Temple's bound for H₆⁵⁺ as a piece of the simple cubic lattice

Nuclei 1–6, each of charge 1, are fixed at (0,0,0), (0,1,0), (1,1,0), (1,1,1), (1,2,0) and (2,1,1), in units of 2. An electron in ℝ³, at distances r₁, …, r₆ from them, has H = −½Δ − 1/r₁ − … − 1/r₆ in atomic units. We enclose its ground energy E from a trial function's mean ⟨H⟩ and variance σ².

Bounds are rounded outwards (lower ones down, upper ones up), and gaps come from the printed numbers. Each basis's ⟨H⟩ and Eckart's numerator are rounded up, and ρ and Eckart's denominator down.

The point group is C₁, and no two sites are equivalent. The distances, which the sums use unrounded, are
site | to 1 | to 2 | to 3 | to 4 | to 5 | to 6 | others' charge/distance, summed | ⟨H⟩ in its 1s orbital
1 | 0 | 2 | 2.83 | 3.46 | 4.47 | 4.90 | 1.57 | −2.04
2 | 2 | 0 | 2 | 2.83 | 2.83 | 4.47 | 1.93 | −2.37
3 | 2.83 | 2 | 0 | 2 | 2 | 2.83 | 2.21 | −2.62
4 | 3.46 | 2.83 | 2 | 0 | 2.83 | 2 | 2.00 | −2.43
5 | 4.47 | 2.83 | 2 | 2.83 | 0 | 3.46 | 1.72 | −2.18
6 | 4.90 | 4.47 | 2.83 | 2 | 3.46 | 0 | 1.57 | −2.04

If ρ is at most the next level, then ⟨(H−E)(H−ρ)⟩ ≥ 0, so E ≥ ⟨H⟩ − σ²/(ρ − ⟨H⟩) once ⟨H⟩ < ρ. Birman–Schwinger with N Sturmian shells on each of the 6 sites and a bounded tail certifies these floors under the first three levels:
N | lowest | second | third | time
2 | −3.71 | −3.63 | −3.59 | 30 ms
4 | −2.89 | −2.50 | −2.37 | 60 ms
6 | −2.84 | −2.39 | −2.24 | 0.3 s
8 | −2.825 | −2.362 | −2.213 | 1.9 s
So take ρ = −2.37.

As a first trial function u, add up
e^(−1.2r₁²);
5e^(−1.2r₂²);
3e^(−0.15r₃²) + 10e^(−1.2r₃²);
e^(−0.15r₄²) + 5e^(−1.2r₄²);
3e^(−1.2r₅²);
−e^(−0.15r₆²) + e^(−1.2r₆²).
With T = −½Δ and V = T − H, normalized u has ⟨T⟩ = 0.576, ⟨V⟩ = 3.259, ‖Tu‖² = 1.200, 2⟨Tu,Vu⟩ = 5.244 and ⟨V²⟩ = 11.924. So ⟨H⟩ is in [−2.683, −2.682] and σ² = ‖Hu‖² − ⟨H⟩² ≈ 1.200 − 5.244 + 11.924 − 7.198, from unrounded integrals, is at most 0.682, which gives E ≥ −2.683 − 0.682/0.312 ≥ −4.87.

Now give each site Gaussians with exponents 0.03×2.5ʲ, j = 0–31 for s, 1–10 for p, 1–6 for d and 2–4 for f; the interval integrals take 14 s. Temple uses the Ritz vector, and Lehmann's bound is Temple's maximized over the basis, which grows in j or in angular momentum, whichever gives the smaller σ². The split is the percentage of σ² within 0.1 of a site, from 0.1 to 1, and beyond 1 (uncertified).
basis | size | ⟨H⟩ | σ² ≤ | split | Temple | Lehmann | its gap/(−E)
s, j≤3 | 24 | −2.735 | 0.516 | 33/51/16 | −4.15 | −4.05 | 47%
s, j≤6 | 42 | −2.780 | 0.326 | 67/20/13 | −3.58 | −3.49 | 25%
s, j≤10 | 66 | −2.782 | 0.124 | 41/26/33 | −3.09 | −3.06 | 9.9%
sp, j≤10 | 246 | −2.817 | 0.0488 | 95/3/2 | −2.93 | −2.93 | 4.0%
sp, j≤15 | 276 | −2.8173 | 0.00704 | 69/13/18 | −2.834 | −2.833 | 0.56%
sp, j≤20 | 306 | −2.81733 | 0.00272 | 19/35/46 | −2.8235 | −2.8228 | 0.19%
spd, j≤20 | 486 | −2.81776 | 0.000658 | 75/11/14 | −2.8193 | −2.8192 | 0.051%
spd, j≤25 | 516 | −2.817760 | 0.000224 | 26/33/41 | −2.81827 | −2.81820 | 0.016%
spdf, j≤25 | 642 | −2.817777 | 8.15×10⁻⁵ | 66/18/16 | −2.81796 | −2.81794 | 0.0058%
spdf, j≤31 | 678 | −2.8177775 | 3.46×10⁻⁵ | 19/44/37 | −2.817855 | −2.817836 | 0.0021%
In the last row Temple's bound is 3.46×10⁻⁵/0.448 ≈ 7.7×10⁻⁵ under ⟨H⟩, and beats the Sturmian floor −2.825.

Raising the top exponent from 286 to 27940 divides σ² by 6.9 and lifts Temple's bound by 0.096, while the unrounded ⟨H⟩ moves by 6×10⁻⁶. A missing cusp costs variance in proportion to (charge × ψ)² at the site. The best ψ has |ψ| = 0.082 at {1}, |ψ| = 0.25 at {2}, |ψ| = 0.50 at {3}, |ψ| = 0.30 at {4}, |ψ| = 0.17 at {5} and |ψ| = 0.086 at {6}, which, counting every site, predicts shares of 2%, 14%, 56%, 20%, 6% and 2%; within 0.1 of the sites, the row sp, j≤10 has 2%, 14%, 56%, 20%, 6% and 2% (rounded to total 100%).

Leaving out some of the 678 functions moves the two unrounded bounds as follows:
left out | ⟨H⟩ rises by | Lehmann falls by
j>10 | 6.1×10⁻⁶ | 0.099
exponents up to 0.075 | 1.8×10⁻⁷ | 2.9×10⁻⁶
p | 0.0014 | 0.021
d | 0.00021 | 0.0021
f | 1.7×10⁻⁵ | 0.00026
those on {1} | 0.00073 | 0.0021
those on {2} | 0.0055 | 0.0080
those on {3} | 0.021 | 0.22
those on {4} | 0.0077 | 0.013
those on {5} | 0.0026 | 0.019
those on {6} | 0.00078 | 0.0021

The second level's floor from N = 2, −3.63, is under E itself and can't serve as ρ. With ρ = −2.5 from N = 4, Temple's last gap would be 0.00011 in place of 7.7×10⁻⁵. Lehmann's method with two levels under ρ = −2.22 gives E ≥ −2.817821. Its floor for the second level, with the second Ritz value, puts that level in [−2.34926, −2.34906], which is [0.46851, 0.46877] above E. By Eckart's inequality, at most (⟨H⟩ − E)/(ρ − E) ≤ 4.4×10⁻⁵/0.447 ≤ 9.9×10⁻⁵ of the last Ritz vector's squared norm lies outside the true state. Altogether −2.817821 ≤ E ≤ −2.8177775.